The first gap of the optical superlattice −10 cos 6x − 12 cos 8x

An atom on the infinite line has H = −d²/dx² + V with V = −10 cos 6x − 12 cos 8x, of period π, in recoil units. Bound the gap between bands 1 and 2.

Bounds are rounded outwards (lower ones down, upper ones up). Percentages, and bounds on the gap for this V, come from the printed numbers.

V is even, so by Floquet theory gap n lies between the levels aₙ and bₙ that grow out of cos nx and sin nx. Here they are a₁ and b₁, of antiperiod π. Adding the amplitudes gives V ≥ v = −22.

a₁ is the lowest level among cos x, cos 3x, cos 5x, …, where
V cos x = −5 cos 5x − 11 cos 7x − 6 cos 9x
V cos 3x = −5 cos 3x − 6 cos 5x − 5 cos 9x − 6 cos 11x
V cos 5x = −5 cos x − 6 cos 3x − 5 cos 11x − 6 cos 13x
V cos 7x = −11 cos x − 5 cos 13x − 6 cos 15x
V cos 9x = −6 cos x − 5 cos 3x − 5 cos 15x − 6 cos 17x
Twice the mean of f(H − E)g, for f and g up to cos 9x, is the matrix

  [1 − E, 0, −5, −11, −6]
  [0, 4 − E, −6, 0, −5]
  [−5, −6, 25 − E, 0, 0]
  [−11, 0, 0, 49 − E, 0]
  [−6, −5, 0, 0, 81 − E]

At E = −3.02 its pivots in Gaussian elimination (exact in sign) are 4.02, 7.02, 16.7, 10.7 and −0.210. As one is negative, min–max gives a₁ < −3.02. On the omitted waves H − E ≥ q² + v − E, where q ≥ 11 is the wave number. So the Schur complement is at least the matrix minus Σ uuᵀ/(q² + v − E), with u each wave's column of couplings. For the lower bound take E = −3.14:

omitted | u | denominator
cos 11x | (0, −6, −5, 0, 0) | 121 − 22 + 3.14 = 102.14
cos 13x | (0, 0, −6, −5, 0) | 169 − 22 + 3.14 = 150.14
cos 15x | (0, 0, 0, −6, −5) | 225 − 22 + 3.14 = 206.14
cos 17x | (0, 0, 0, 0, −6) | 289 − 22 + 3.14 = 270.14

The entries that change are
(2, 2): 7.14 − 36/102.14 ≈ 6.78754
(2, 3): −6 − 30/102.14 ≈ −6.29371
(3, 3): 28.14 − 25/102.14 − 36/150.14 ≈ 27.65546
(3, 4): 0 − 30/150.14 ≈ −0.19981
(4, 4): 52.14 − 25/150.14 − 36/206.14 ≈ 51.79885
(4, 5): 0 − 30/206.14 ≈ −0.14553
(5, 5): 84.14 − 25/206.14 − 36/270.14 ≈ 83.88546

The pivots become 4.14, 6.79, 15.8, 11.0 and 0.237. As none is negative, a₁ ≥ −3.14.

b₁ is the lowest level among sin x, sin 3x, sin 5x, …, where
V sin x = 5 sin 5x + sin 7x − 6 sin 9x
V sin 3x = 5 sin 3x + 6 sin 5x − 5 sin 9x − 6 sin 11x
V sin 5x = 5 sin x + 6 sin 3x − 5 sin 11x − 6 sin 13x
V sin 7x = sin x − 5 sin 13x − 6 sin 15x
V sin 9x = −6 sin x − 5 sin 3x − 5 sin 15x − 6 sin 17x
Up to sin 9x the matrix is

  [1 − E, 0, 5, 1, −6]
  [0, 14 − E, 6, 0, −5]
  [5, 6, 25 − E, 0, 0]
  [1, 0, 0, 49 − E, 0]
  [−6, −5, 0, 0, 81 − E]

At E = −0.62 its pivots are 1.62, 14.6, 7.73, 47.8 and −0.0600. As one is negative, b₁ < −0.62. For the lower bound take E = −0.64:

omitted | u | denominator
sin 11x | (0, −6, −5, 0, 0) | 121 − 22 + 0.64 = 99.64
sin 13x | (0, 0, −6, −5, 0) | 169 − 22 + 0.64 = 147.64
sin 15x | (0, 0, 0, −6, −5) | 225 − 22 + 0.64 = 203.64
sin 17x | (0, 0, 0, 0, −6) | 289 − 22 + 0.64 = 267.64

The entries that change are
(2, 2): 14.64 − 36/99.64 ≈ 14.2787
(2, 3): 6 − 30/99.64 ≈ 5.6989
(3, 3): 25.64 − 25/99.64 − 36/147.64 ≈ 25.1453
(3, 4): 0 − 30/147.64 ≈ −0.2032
(4, 4): 49.64 − 25/147.64 − 36/203.64 ≈ 49.2939
(4, 5): 0 − 30/203.64 ≈ −0.1473
(5, 5): 81.64 − 25/203.64 − 36/267.64 ≈ 81.3827

The pivots become 1.64, 14.3, 7.63, 47.3 and 0.584. As none is negative, b₁ ≥ −0.64.

So 2.38 ≤ b₁ − a₁ ≤ 2.52. With other numbers of waves in each sector:

waves | a₁ | b₁ | uncertainty/gap | time
1 | [−14, 2] | [−14, 2] | 1287% | 2 ms
2 | [−7.2, 1.1] | [−4.5, 1.1] | 559% | 3 ms
3 | [−4.7, −0.4] | [−0.84, −0.10] | 203% | 2 ms
4 | [−3.33, −2.48] | [−0.82, −0.12] | 62% | 2 ms
5 | [−3.14, −3.02] | [−0.637, −0.620] | 5.5% | 2 ms
6 | [−3.126, −3.076] | [−0.637, −0.621] | 2.7% | 2 ms
7 | [−3.122, −3.107] | [−0.6344, −0.6331] | 0.66% | 2 ms
8 | [−3.1202, −3.1186] | [−0.63429, −0.63350] | 0.096% | 2 ms
9 | [−3.12003, −3.11987] | [−0.634232, −0.634215] | 0.0071% | 3 ms
10 | [−3.120019, −3.119981] | [−0.6342313, −0.6342260] | 0.0017% | 3 ms
11 | [−3.1200174, −3.1200116] | [−0.63423100, −0.63423042] | 0.00026% | 3 ms

The gap therefore lies in [2.48578060, 2.48578698]. Against b₁ ≈ −0.63423, the upper bound from five waves, −0.62036, is 0.01387 too high and the lower one, −0.63641, is 0.00218 too low. Using the smallest denominator throughout would leave it 0.01047 too low. Aronszajn's projection of V − v on the same waves leaves it 0.00180 too low.

A band's Wannier function is centred on x = 0 if its two edges have the same parity, and on π/2 otherwise (Kohn, Zak). Certified with up to 24 waves, and rounded outwards:

band | bottom | top | centre
1 | a₀ ≥ −3.27 | a₁ ≤ −3.12 | 0
2 | b₁ ≥ −0.64 | a₂ ≤ 0.35 | π/2
3 | b₂ ≥ 1.09 | a₃ ≤ 2.23 | π/2

Changing one amplitude:

amplitude of cos 8x | a₁ − b₁
12 | [1.61, 1.62]
0 | 0, as the period shortens
−6 | [−1.24, −1.23]
−12 | [−2.49, −2.48]
−24 | [−4.57, −4.56]
−36 | [−5.93, −5.92]